An exciton in a polarizable monolayer in a magnetic field

The Rytova–Keldysh attraction with screening length r₀ = 1 is v = ∫₀^∞ e^(−t) dt/√(r² + t²). In excitonic units the relative motion in the continuum plane has H = −½∇² + V, with V = −v + 0.125r² for equal masses and zero pseudomomentum in a field B = 1. Enclose E, the lowest level with angular momentum m = 0.

Bounds are rounded outwards (lower ones down, upper ones up), and coefficients so as to lower each tangent and raise the parabola. Gaps and percentages come from the printed numbers.

Near 0, v ≈ ln(1.123/r) + r, and far out v ≈ 1/r − 1/r³. Since V ≥ −1/r, the Coulomb level with no nodes, n = 1/2, gives E ≥ −1²/(2·0.5²) = −2. V is convex in 1/r, so it lies above its tangent at r = 0.58, −0.292 − 0.4348/r. Hence E ≥ −0.292 − 0.4348²/(2·0.5²) ≥ −0.671. V is concave in r², so it lies below the parabola −0.962 + 0.338r² that touches at r = 1.1. Its frequency is ω = √0.676, so E ≤ −0.962 + ω ≤ −0.139.

The positive function ψ = (r + 1.9)^(3.8) exp(−2.28r) has
  Hψ/ψ = V − 2.5992 + 0.14/r + 9.664/(r + 1.9) − 5.32/(r + 1.9)².
Interval arithmetic shows that this exceeds −0.41 everywhere, so by Barta's theorem E does too.
Some values, each from the unrounded v:
r | r·v | V | tangent | parabola | Hψ/ψ
0.03 | 0.110 | −3.65 | −14.8 | −0.962 | 2.00
0.09 | 0.235 | −2.61 | −5.12 | −0.959 | −0.136
0.2 | 0.379 | −1.89 | −2.47 | −0.948 | −0.396
0.5 | 0.592 | −1.15 | −1.16 | −0.878 | −0.369
0.7 | 0.673 | −0.901 | −0.913 | −0.796 | −0.370
0.9 | 0.731 | −0.711 | −0.775 | −0.688 | −0.382
1 | 0.755 | −0.630 | −0.727 | −0.624 | −0.389
2 | 0.881 | 0.0594 | −0.509 | 0.390 | −0.342
5 | 0.968 | 2.93 | −0.379 | 7.49 | 1.65

Temple's E ≥ ⟨H⟩ − variance/(ρ − ⟨H⟩) needs a floor ρ under all but one level of m = 0. The tangent at r = 1.5, with n = 3/2, gives 0.725 − 1.502²/(2·1.5²) ≥ 0.223. Counting nodes in a staircase below V gives ρ = 0.9. The trial φ = (1 + 1.6r)exp(−1.6r) has Hφ = (2.56 − 2.048r)exp(−1.6r) + Vφ, so ⟨H⟩ ≈ 0.42667 − 0.94540 + 0.16276 = −0.35597, the first term being kinetic, with variance 0.0167. Subtracting 0.0167/1.26 gives E ≥ −0.370.

Lehmann's and Ritz's bounds from (1 + αr)exp(−αr), with a geometric sequence of α chosen afresh in each row. The moments (uncertified) are Ritz's, and the variance is that of the mixture with the highest Temple bound. Gaps are relative to the last ⟨v⟩.
functions | first α | ratio | ⟨r⟩ | ⟨v⟩ | variance | lower | upper | gap/⟨v⟩ | seconds, given the α
1 | 1.6 | – | 0.972 | 0.945 | 0.017 | −0.370 | −0.355 | 0.016 | 0.04
2 | 1.2 | 1.2 | 0.940 | 0.958 | 0.011 | −0.3678 | −0.3601 | 0.0081 | 0.03
3 | 2 | 1.3 | 0.948 | 0.951 | 0.0023 | −0.3627 | −0.3609 | 0.0019 | 0.02
5 | 2 | 1.3 | 0.944 | 0.952 | 0.0064 | −0.36201 | −0.36110 | 9.6e-4 | 0.05
8 | 2 | 1.2 | 0.943 | 0.951 | 2.2e-4 | −0.36160 | −0.36146 | 1.5e-4 | 0.06
12 | 2 | 1.2 | 0.943 | 0.951 | 5.4e-5 | −0.361491 | −0.361461 | 3.2e-5 | 0.07
17 | 0.9 | 1.3 | 0.943 | 0.951 | 6.3e-6 | −0.3614649 | −0.3614611 | 4.0e-6 | 0.08

So −0.3614649 ≤ E ≤ −0.3614611. Half of the variance comes from r < 2.2 with one function, and from r < 0.37 with 17. Relative to ⟨v⟩, the earlier lower bounds fall short of the best upper one by 172% (Coulomb), 33% (tangent) and 5.1% (Barta).

Varying r₀:
r₀ | tangent | parabola | lower | upper
0.35 | −1.158 | −0.3 | −0.77418 | −0.77407
0.7 | −0.828 | −0.202 | −0.49582 | −0.49568
1 | −0.671 | −0.139 | −0.36147 | −0.36146
1.4 | −0.536 | −0.073 | −0.24294 | −0.24291
2.8 | −0.2996 | 0.0641 | −0.02834 | −0.02832